A lower bound worked in full for the pentadienyl radical (C₅H₇) with C1–H2 at 1.6 Å, (3e, 3o)

The model geometry is planar C2v, with these bond lengths in Å: C1–C2, C4–C5 1.35; C2–C3, C3–C4 1.40; C1–H1, C5–H6 1.08; C1–H2, C5–H7 1.08; C2–H3, C4–H5 1.08; C3–H4 1.08. Angles: C4–C3–C2 124°, C1–C2–C3 124°, H3–C2–C3 117°, H1–C1–C2 121°, H2–C1–C2 122°. Dihedrals: C4–C3–C2–C1 180°, H1–C1–C2–C3 0°. From there C1–H2 is set to 1.6 Å, the pieces moving rigidly. H is the Coulomb Hamiltonian of 3 electrons in the 3 natural orbitals of a ²A″ CASSCF/6-31G solution, with 17 inner orbitals (15 a′, 2 a″) kept full.

Orbitals (Cs labels; main atomic weights):
1 (a′): σ(C1–H2); H2 1s 48%, C1 2p 41%
2 (a″): nonbonding π; C3 2p 54%, C1 2p 22%
3 (a′): σ*(C1–H2); H2 1s 51%, C1 2p 34%

With E_pq = Σ_σ a†_pσ a_qσ, and leaving out the constant energy of the nuclei and inner orbitals, H = Σ h_pq E_pq + ½ Σ (pq|rs)(E_pq E_rs − δ_qr E_ps). The integrals below, rounded to whole millihartrees (mEh), define this finite model, whose lower bounds say nothing about the continuum. Those not related to them by permutation symmetry are zero.
h₁₁ = −1205, h₂₂ = −672, h₃₃ = −842, h₁₃ = 40
(11|11) = 531, (22|22) = 343, (33|33) = 566, (11|22) = 203, (11|33) = 532, (22|33) = 209
(12|12) = 6, (13|13) = 168, (23|23) = 6
(11|13) = 6, (12|23) = −6, (13|22) = −48, (13|33) = 7

Enclose its lowest doublet energy E by a trial state and a certificate short enough to check.

Energy bounds are rounded outwards (lower ones down, upper ones up), and floors on eigenvalues and the certificate's constant are rounded down. Gaps come from the printed energies.

The determinant Φ with occupations |210⟩ has E₀ = 2h₁₁ + h₂₂ + (11|11) + 2(11|22) − (12|12) = −2151. These orthogonal functions have its spin:
E₃₁²Φ/2, with coupling to Φ (13|13) = 168, lies −2h₁₁ + 2h₃₃ − (11|11) + (33|33) − 2(11|22) + 2(22|33) + (12|12) − (23|23) = 773 above it
On Φ and these, H − E₀ has the lower triangle [0; 168, 773]. The coefficients 1, −0.21 give E ≤ −2151 − 36.4707/1.0441 ≤ −2185.93. Full CI, which is numerically exact, gives E ≤ −2186.237, so the correlation energy E₀ − E is 35.237 mEh.

On 3 electrons, H is a sum over pairs of K = (h + h′)/2 + v, where h and h′ act on the pair's two electrons and v is their repulsion. A doublet has on average 1.5 singlet and 1.5 triplet pairs. Each costs at least K's lowest eigenvalue for its spin (the D condition). The normalized pair 11 has 2×(−1205)/2 + 531 = −674.0, and 12 has (−1205 − 672)/2 + 203 ± 6. Here are K's blocks, as rounded lower triangles, each with a floor on its eigenvalues that was proved by exact elimination.
Singlet 11, 13, 22, 33: [−674.0; 36.8, −323.5; 6.0, −8.5, −329.0; 168.0, 38.2, 6.0, −276.0] ≥ −736.6
Singlet 12, 23: [−729.5; −34.0, −542.0] ≥ −735.5
Triplet 12, 23: [−741.5; 22.0, −554.0] ≥ −744.1
Triplet 13: −659.5
So E ≥ −1.5×736.6 − 1.5×744.1 ≥ −2221.1, a gap of 99% of the correlation energy.

Holes give the Q condition. The full shell has the Fock elements F₁₁ = −1205 + 531 + 2×203 − 6 + 2×532 − 168 = 622, F₂₂ = −672 + 343 + 2×203 − 6 + 2×209 − 6 = 483, F₃₃ = −842 + 566 + 2×532 − 168 + 2×209 − 6 = 1032 and F₁₃ = −37, and the energy tr(h + F) = −582. Its 3 holes have −F for h and the same repulsion, and form 1.5 singlet and 1.5 triplet pairs.
Singlet 11, 13, 22, 33: [−91.0; 34.6, −127.0; 6.0, −8.5, −140.0; 168.0, 36.1, 6.0, −466.0] ≥ −531.5
Singlet 12, 23: [−343.5; −35.5, −542.5] ≥ −548.7
Triplet 12, 23: [−355.5; 23.5, −554.5] ≥ −557.3
Triplet 13: −463.0
So E ≥ −582 − 1.5×548.7 − 1.5×557.3 = −2241.0, a gap of 155%.

Subtracting squares first does better. Let γ_pq = ⟨E_pq⟩ and Γ_pq,rs = Σ_στ ⟨a†_pσ a†_qτ a_sτ a_rσ⟩ = Γ_qp,sr = Γ_rs,pq in a real state, so that ⟨H⟩ = Σ h_pq γ_pq + ½ Σ (pr|qs) Γ_pq,rs. ‖B‖² is ⟨B†B⟩ summed over any spin components, and σ_pq = a†_p σ a_q with Pauli's matrices.
s₁ = ‖σ₁₃ − 0.21σ₃₁ + 0.03σ₂₂‖² = 0.1323γ₁₁ + 0.0027γ₂₂ + 3γ₃₃ − 2.0882Γ₁₃,₁₃ − 1.0441Γ₁₃,₃₁ − 0.0027Γ₂₂,₂₂ + 1.26Γ₁₁,₃₃ − 0.0948Γ₁₂,₂₃ − 0.0474Γ₁₂,₃₂
s₂ = ‖−E₂₂ + 0.49E₁₃ + 0.1E₃₁ + 1‖² = 1 + 0.01γ₁₁ − γ₂₂ + 0.2401γ₃₃ + 1.18γ₁₃ + 0.2501Γ₁₃,₃₁ + Γ₂₂,₂₂ + 0.098Γ₁₁,₃₃ − 1.18Γ₁₂,₃₂
s₃ = ‖E₁₃ + 0.26E₂₂ + 0.21E₃₁ − 0.25‖² = 0.0625 + 0.0441γ₁₁ − 0.0624γ₂₂ + γ₃₃ − 0.605γ₁₃ + 1.0441Γ₁₃,₃₁ + 0.0676Γ₂₂,₂₂ + 0.42Γ₁₁,₃₃ + 0.6292Γ₁₂,₃₂

In ⟨H⟩ − 118s₁ − 91.8s₂ − 12.7s₃, these coefficients change:
constant: −91.8 − 0.0625×12.7 ≥ −92.6
γ₁₁: −1205 − 0.1323×118 − 0.01×91.8 − 0.0441×12.7 ≈ −1222.09
γ₂₂: −672 − 0.0027×118 + 91.8 + 0.0624×12.7 ≈ −579.73
γ₃₃: −842 − 3×118 − 0.2401×91.8 − 12.7 ≈ −1230.74
γ₁₃: 80 − 1.18×91.8 + 0.605×12.7 ≈ −20.64
Γ₁₃,₁₃: 532 + 2.0882×118 ≈ 778.41
Γ₁₃,₃₁: 168 + 1.0441×118 − 0.2501×91.8 − 1.0441×12.7 ≈ 254.98
Γ₂₂,₂₂: 171.5 + 0.0027×118 − 91.8 − 0.0676×12.7 ≈ 79.16
Γ₁₁,₃₃: 168 − 1.26×118 − 0.098×91.8 − 0.42×12.7 ≈ 4.99
Γ₁₂,₂₃: −12 + 0.0948×118 ≈ −0.81
Γ₁₂,₃₂: −96 + 0.0474×118 + 1.18×91.8 − 0.6292×12.7 ≈ 9.93
Sharing each, unrounded, among its equal moments gives new integrals, and a new K.
Singlet 11, 13, 22, 33: [−691.09; 1.19, −193.02; 6.00, −8.49, −421.41; 4.99, 2.60, 6.00, −664.74] ≥ −692.10
Singlet 12, 23: [−691.91; −0.60, −690.23] ≥ −692.11
Triplet 12, 23: [−703.91; −0.21, −702.23] ≥ −703.94
Triplet 13: at least −703.00
So E ≥ −92.6 − 1.5×692.11 − 1.5×703.94 ≥ −2186.68, a gap of 1.3%, and with the short trial state −2186.68 ≤ E ≤ −2185.93.

What each square buys, with the weights optimized afresh each time:
square | E ≥ with those up to it | E ≥ with all but it
s₁ | −2220.0 | −2220.8
s₂ | −2188.3 | −2220.0
s₃ | −2186.7 | −2188.3

A semidefinite program over all squares of aa, a†a† and a†a (DQG) certifies −2186.296 (a gap of 0.17%, in 0.02 s). Adding T1 and T2′, the sums of two squares of cubic operators whose three-electron terms cancel, gives −2186.238 (exact but for rounding).